Bosons at fillings 1, 3/2 and 6 of the lowest Landau level, with dipolar repulsion and a contact force

Spinless bosons on the infinite plane are confined to the lowest Landau level, with ν particles per flux quantum. Lengths are in magnetic lengths. Parallel dipoles stand side by side in a frozen Gaussian transverse state with oscillator length 0.4. The net contact term is tuned to zero, and the rest falls as 1/r³. The pair potential is v(r) = 5 (4/√π) ∫₀^∞ s² exp(−s²r²) ds/(1 + 0.32s²)^(3/2). A contact force adds the pseudopotential V₀ = 1. We bound ε, the least interaction energy per particle less the uniform mean field, in this projected model.

Bounds are rounded outwards: lower ones and their terms down, and upper ones (the trial states' energies) up. Gaps and percentages come from the printed numbers.

The guiding centres Rⱼ have a structure factor s = ⟨|Σⱼ exp(ik·Rⱼ)|²⟩/N ≥ 0, averaged over angles and without the mean density's peak. Write x = k² and [f] = ∫s f exp(−x/2) dx. A particle has on average aₘ = 2ν − 2(−1)ᵐ + [Lₘ] ≥ 0 partners of relative angular momentum m, with Laguerre's Lₘ(x). The statistics make aₘ = 0 for odd m. With U = 1 + v̂/(4π), ε = ε₀ + [U]/2, where ε₀ = −½∫U exp(−x/2) dx = −3.933, rounded down. Since s ≥ 0, any W ≤ U has [W] ≤ [U]. A certificate is a W whose moment the constraints bound from below. Interval arithmetic proves each inequality for all x > 0.

ν = 1.
W = −0.61L₁ + 0.12L₃ + 0.07L₄ + 0.03L₅ = −0.39 − 0.18x + 1.08x²/2 − 0.7x³/6 + 0.22x⁴/24 − 0.03x⁵/120 ≤ U

x | 0.5 | 1 | 2 | 4 | 6.5 | 10 | 14
U | 4.557 | 4.120 | 3.615 | 3.069 | 2.687 | 2.364 | 2.131
W | −0.359 | −0.138 | 0.615 | 2.154 | 2.678 | 1.810 | 0.487

So [W] = 1.06 + 0.78ν + 0.07a₄, and ε ≥ −3.933 + 0.920 = −3.013.

ν = 3/2.
W = −0.47L₁ + 0.07L₃ = −0.4 + 0.26x + 0.21x²/2 − 0.07x³/6 ≤ U

x | 0.5 | 1 | 2 | 4 | 7.4 | 10 | 15
U | 4.557 | 4.120 | 3.615 | 3.069 | 2.587 | 2.364 | 2.086
W | −0.245 | −0.047 | 0.447 | 1.573 | 2.546 | 1.033 | −12.25

So [W] = 0.8 + 0.8ν, and ε ≥ −3.933 + 1.000 = −2.933.

ν = 6. Use the same certificate.

So [W] = 0.8 + 0.8ν, and ε ≥ −3.933 + 2.800 = −1.133.

From above, a condensate with one vortex in each cell of area 2π has ε = νΣU(G²) exp(−G²/2), over nonzero reciprocal vectors. The triangular lattice's first shells, of six each, have G² = 4π/√3 times 1, 3 and 4, where U = 2.602, 1.860 and 1.707. The table sums all shells, unrounded.

State | ν = 1 | ν = 3/2 | ν = 6
triangular vortex lattice | 0.42 | 0.63 | 2.50
square vortex lattice | 0.49 | 0.73 | 2.92

Optimized lower bounds follow, first from the pair constraints up to a given m, and last with one group of them left out.

Constraints | ν = 1 | ν = 3/2 | ν = 6 | Time
s ≥ 0 alone | −3.94 | −3.94 | −3.94 | –
m ≤ 1 | −3.94 | −3.94 | −3.94 | 0.01 s
m ≤ 3 | −3.13 | −2.92 | −1.09 | 0.03 s
m ≤ 5 | −3.00 | −2.80 | −0.95 | 0.03 s
m ≤ 7 | −3.00 | −2.80 | −0.95 | 0.05 s
m ≤ 11 | −2.98 | −2.78 | −0.92 | 0.05 s
m ≤ 15 | −2.98 | −2.78 | −0.92 | 0.08 s
m ≤ 19 | −2.98 | −2.77 | −0.92 | 0.09 s
m ≤ 19 without the statistics' zeros | −3.94 | −3.94 | −3.94 | –
m ≤ 19 without aₘ ≥ 0 | −3.11 | −2.90 | −1.03 | –

With gaps relative to |ε₀|:
At ν = 1, −2.98 ≤ ε ≤ 0.42 (86%).
At ν = 3/2, −2.77 ≤ ε ≤ 0.63 (86%).
At ν = 6, −0.92 ≤ ε ≤ 2.50 (87%).

The first amplitudes at the relaxations' optima are uncertified, and 0 means under 0.0005.

m | 0 | 2 | 4 | 6
pseudopotential Vₘ | 4.37 | 0.229 | 0.0811 | 0.0437
ν = 1: aₘ with pair constraints | 0.72 | 7.38 | 0 | 4.36
in the best trial state | 2.32 | 6.13 | 0 | 8.57
ν = 3/2: aₘ with pair constraints | 1.87 | 10.47 | 0 | 8.32
in the best trial state | 3.48 | 9.20 | 0 | 12.86
ν = 6: aₘ with pair constraints | 12.30 | 38.12 | 0 | 46.07
in the best trial state | 13.92 | 36.79 | 0 | 51.43